Spin conditions in density-matrix bounds: chloramine (H₂NCl) with N–H at 1.2 Å, (6e, 6o)

The model geometry is Cs, with these bond lengths in Å: N–Cl 1.75; each N–H 1.02. Angles: H1–N–H2 105°, H1–N–Cl 104°. From there N–H1 and N–H2 are set to 1.2 Å, the pieces moving rigidly. H is the Coulomb Hamiltonian of 6 electrons in the 6 natural orbitals of a CASSCF/cc-pVDZ solution, averaged equally over ³A′ and ¹A′, with 10 inner orbitals (8 a′, 2 a″) kept full. This finite model is defined by its integrals in double precision, and its lower bounds say nothing about the continuum.

Orbitals (Cs labels; main atomic weights):
1 (a′): σ(N–H); N 2p 42%, H 1s 32%
2 (a″): σ(N–H); N 2p 58%, H 1s 41%
3 (a′): π*(N–Cl); N 2p 59%, Cl 3p 29%
4 (a′): σ*(N–Cl); Cl 3p 42%, N 2p 37%
5 (a′): σ*(N–H); H 1s 55%, N 2p 30%
6 (a″): σ*(N–H); H 1s 58%, N 2p 40%

The determinant Φ with occupations |221100⟩ and unpaired spins up lies at −514.8632 hartree. E is H's lowest triplet eigenvalue, in millihartree (mEh) from there, and −E will be called the correlation energy. How much does each way of imposing the spin tighten the lower bound, and can the bounds order the triplet and the singlet of this H?

Energy bounds are rounded outwards (lower ones down, upper ones up). The gaps and percentages that follow come from the printed numbers.

⟨H⟩ is linear in the one- and two-electron density matrices (the moments), so its minimum under conditions that every state obeys is a lower bound, here certified in interval arithmetic. The minimizing moments are called the optimum. With annihilators a, occupations n = a†a and their total N, ⟨B†B⟩ ≥ 0 for any linear combination B of monomials aa (D), a†a† (Q) or a†a (G). For aaa (T1) or a†aa (T2), the three-electron terms cancel in ⟨B†B + BB†⟩ ≥ 0. T2′ is ⟨B†B + CC†⟩ ≥ 0, where C is of type a†aa and B adds single annihilators to it.

Full CI (93 ³A′ functions) gives a state Ψ with the leading weights |221100⟩ 0.952, |111111⟩ 0.013, |201102⟩ 0.0095, |021120⟩ 0.0068, |122010⟩ 0.0028, |121200⟩ 0.0027 and occupations 1.962, 1.955, 1.002, 0.998, 0.042, 0.042. Ψ proves E ≤ −61.642 and is numerically exact, so a lower bound's gap to that is its own slack. The lowest singlet (¹A′, led by |222000⟩ 0.945, |112011⟩ 0.012) is at most −230.120, the lowest quintet (⁵A′, led by |211101⟩ 0.668, |121110⟩ 0.304) is at most 387.8 and the lowest septet (⁷A′, led by |111111⟩ 1.00) is at most 854.5.

With only ⟨X(N − 6)⟩ = 0, for X = 1 or a†a, every spin is admitted, so the singlet caps the bound at −230.120. ⟨X(S_z − 1)⟩ = 0 admits every S ≥ 1. ⟨S²⟩ = 2 on spin-averaged moments admits mixtures, such as 5/6 singlet and 1/6 septet (5/6×0 + 1/6×12 = 2). Those trial states give 5/6×(−230.120) + 1/6×854.5 ≈ −49.4, which is above E, so this mixture does no harm. One can also fix ⟨S²⟩ together with any S_z of the triplet. In the top component, S_z = 1, which is Ψ's and has 4 ↑ and 2 ↓ electrons, ⟨S₋S₊⟩ = 2 − 1×2 = 0, so ⟨XS₊⟩ = 0 as well.

Lower bounds on E, with gaps over the correlation energy:
imposed | moments | DQG | DQG+T1 | DQG+T1+T2′ | seconds | ⟨S²⟩ at DQG
no spin | 204 | −237.3 (285%) | −231.7 (276%) | −230.3 (274%) | 0.04/0.08/0.5 | 0.02
S², averaged | 204 | −93.2 (51%) | −65.02 (5.5%) | −63.79 (3.5%) | 0.04/0.08/0.4 | 2.00
S_z = 1 alone | 500 | −64.61 (4.8%) | −62.068 (0.69%) | −61.711 (0.11%) | 0.2/0.3/2.2 | 2.00
S², S_z = 0 | 500 | −93.2 (51%) | −64.80 (5.1%) | −63.627 (3.2%) | 0.2/0.4/2.3 | 2.00
S², S_z = 1, S₊ | 500 | −64.50 (4.6%) | −62.059 (0.68%) | −61.706 (0.10%) | 0.2/0.4/2.1 | 2.00

The top component closes 91% of the averaged DQG gap. In a true triplet, the projection theorem gives that component's n↑, n↓ = n/2 ± 1/2 ⟨s·S⟩ for an orbital with occupation n and spin s. At the DQG optima (uncertified):
orbital | n↑, n↓ in Ψ | top component | averaged n | averaged ⟨s·S⟩ | implied n↑, n↓
1 | 0.984, 0.977 | 0.983, 0.975 | 1.889 | 0.121 | 1.005, 0.884
2 | 0.979, 0.976 | 0.978, 0.974 | 1.880 | 0.133 | 1.007, 0.874
3 | 0.997, 0.006 | 0.996, 0.008 | 1.341 | 0.749 | 1.045, 0.296
4 | 0.994, 0.004 | 0.992, 0.005 | 0.660 | 0.744 | 0.702, −0.042
5 | 0.023, 0.018 | 0.025, 0.019 | 0.112 | 0.119 | 0.116, −0.004
6 | 0.022, 0.019 | 0.026, 0.021 | 0.117 | 0.134 | 0.126, −0.009
No triplet has n₁↑ = 1.005, n₂↑ = 1.007, n₃↑ = 1.045, n₄↓ = −0.042, n₅↓ = −0.004 or n₆↓ = −0.009.

Even in the top component, the DQG optimum violates T1, for example on orbitals 2 [σ(N–H)] and 5, 6 [σ*(N–H)]. Take B₁ = a₅↓a₅↑a₂↓ and B₂ = a₆↓a₆↑a₂↓ (braces are anticommutators).
rounded mean of | Ψ | DQG
{B₁†, B₁} = n₂↓n₅↑n₅↓ + (1−n₂↓)(1−n₅↑)(1−n₅↓) = 1 − n₂↓ − n₅↑ − n₅↓ + n₂↓n₅↑ + n₂↓n₅↓ + n₅↑n₅↓ | 0.0200 | 0.0217
{B₂†, B₂} = n₂↓n₆↑n₆↓ + (1−n₂↓)(1−n₆↑)(1−n₆↓) | 0.0037 | 0.0003
{B₁†, B₂} = [n₂↓ + (1−n₂↓)]a†₅↑a†₅↓a₆↓a₆↑ = a†₅↑a†₅↓a₆↓a₆↑ | 0.0074 | 0.0072
In the last column the cross term's size exceeds the Cauchy–Schwarz limit √(0.0217×0.0003) = 0.0026. For B = B₁ − 2B₂, ⟨B†B + BB†⟩ = 0.0217 + 4×0.0003 − 4×0.0072 = −0.0059, against 0.0052 in Ψ. Alone, this 2×2 block gives E ≥ −64.46, closing 1.4% of the gap.

There too, the DQG optimum violates T2, for example on orbitals 1, 2 [σ(N–H)] and 6 [σ*(N–H)]. Take B₁ = a†₂↓a₆↑a₁↑ and B₂ = a†₁↓a₆↑a₂↑.
rounded mean of | Ψ | DQG
{B₁†, B₁} = n₁↑(1−n₂↓)n₆↑ + (1−n₁↑)n₂↓(1−n₆↑) = n₂↓ − n₁↑n₂↓ + n₁↑n₆↑ − n₂↓n₆↑ | 0.0198 | 0.0237
{B₂†, B₂} = (1−n₁↓)n₂↑n₆↑ + n₁↓(1−n₂↑)(1−n₆↑) | 0.0038 | 0.0005
{B₁†, B₂} = −[n₆↑ + (1−n₆↑)]a†₁↑a†₁↓a₂↓a₂↑ = −a†₁↑a†₁↓a₂↓a₂↑ | −0.0068 | −0.0067
In the last column the cross term's size exceeds the Cauchy–Schwarz limit √(0.0237×0.0005) = 0.0034. For B = B₁ + 3B₂, ⟨B†B + BB†⟩ = 0.0237 + 9×0.0005 − 6×0.0067 = −0.0120, against 0.0132 in Ψ. Alone, this 2×2 block gives E ≥ −64.48, closing 0.7% of the gap.

With averaged moments, the DQG optimum violates T1, for example on orbitals 2 [σ(N–H)], 4 [σ*(N–Cl)] and 6 [σ*(N–H)]. Take B₁ = a₆↑a₄↑a₂↓ and B₂ = a₆↑a₄↓a₂↑.
rounded mean of | averaged Ψ | DQG
{B₁†, B₁} = n₂↓n₄↑n₆↑ + (1−n₂↓)(1−n₄↑)(1−n₆↑) = 1 − n₂↓ − n₄↑ − n₆↑ + n₂↓n₄↑ + n₂↓n₆↑ + n₄↑n₆↑ | 0.008 | 0.013
{B₂†, B₂} = n₂↑n₄↓n₆↑ + (1−n₂↑)(1−n₄↓)(1−n₆↑) | 0.006 | 0.001
{B₁†, B₂} = [n₆↑ + (1−n₆↑)]a†₂↓a†₄↑a₄↓a₂↑ = a†₂↓a†₄↑a₄↓a₂↑ | −0.001 | 0.018
In the last column the cross term's size exceeds the Cauchy–Schwarz limit √(0.013×0.001) = 0.004. For B = B₁ − B₂, ⟨B†B + BB†⟩ = 0.013 + 0.001 − 2×0.018 = −0.022, against 0.016 in the averaged Ψ.

The singlet is bounded with averaged moments and ⟨S²⟩ = 0. With the top component's bounds and the two trial energies, that encloses its height above the triplet.
conditions | singlet ≥ | at least | at most
DQG | −236.63 | −236.63 − (−61.642) = −174.988 | −230.120 − (−64.50) = −165.620
DQG+T1 | −231.453 | −231.453 − (−61.642) = −169.811 | −230.120 − (−62.059) = −168.061
DQG+T1+T2′ | −230.277 | −230.277 − (−61.642) = −168.635 | −230.120 − (−61.706) = −168.414
DQG proves that the singlet is the lower of the two in these orbitals, and the last rung pins the splitting to a width of 0.221, or 0.13% of the trial energies' difference.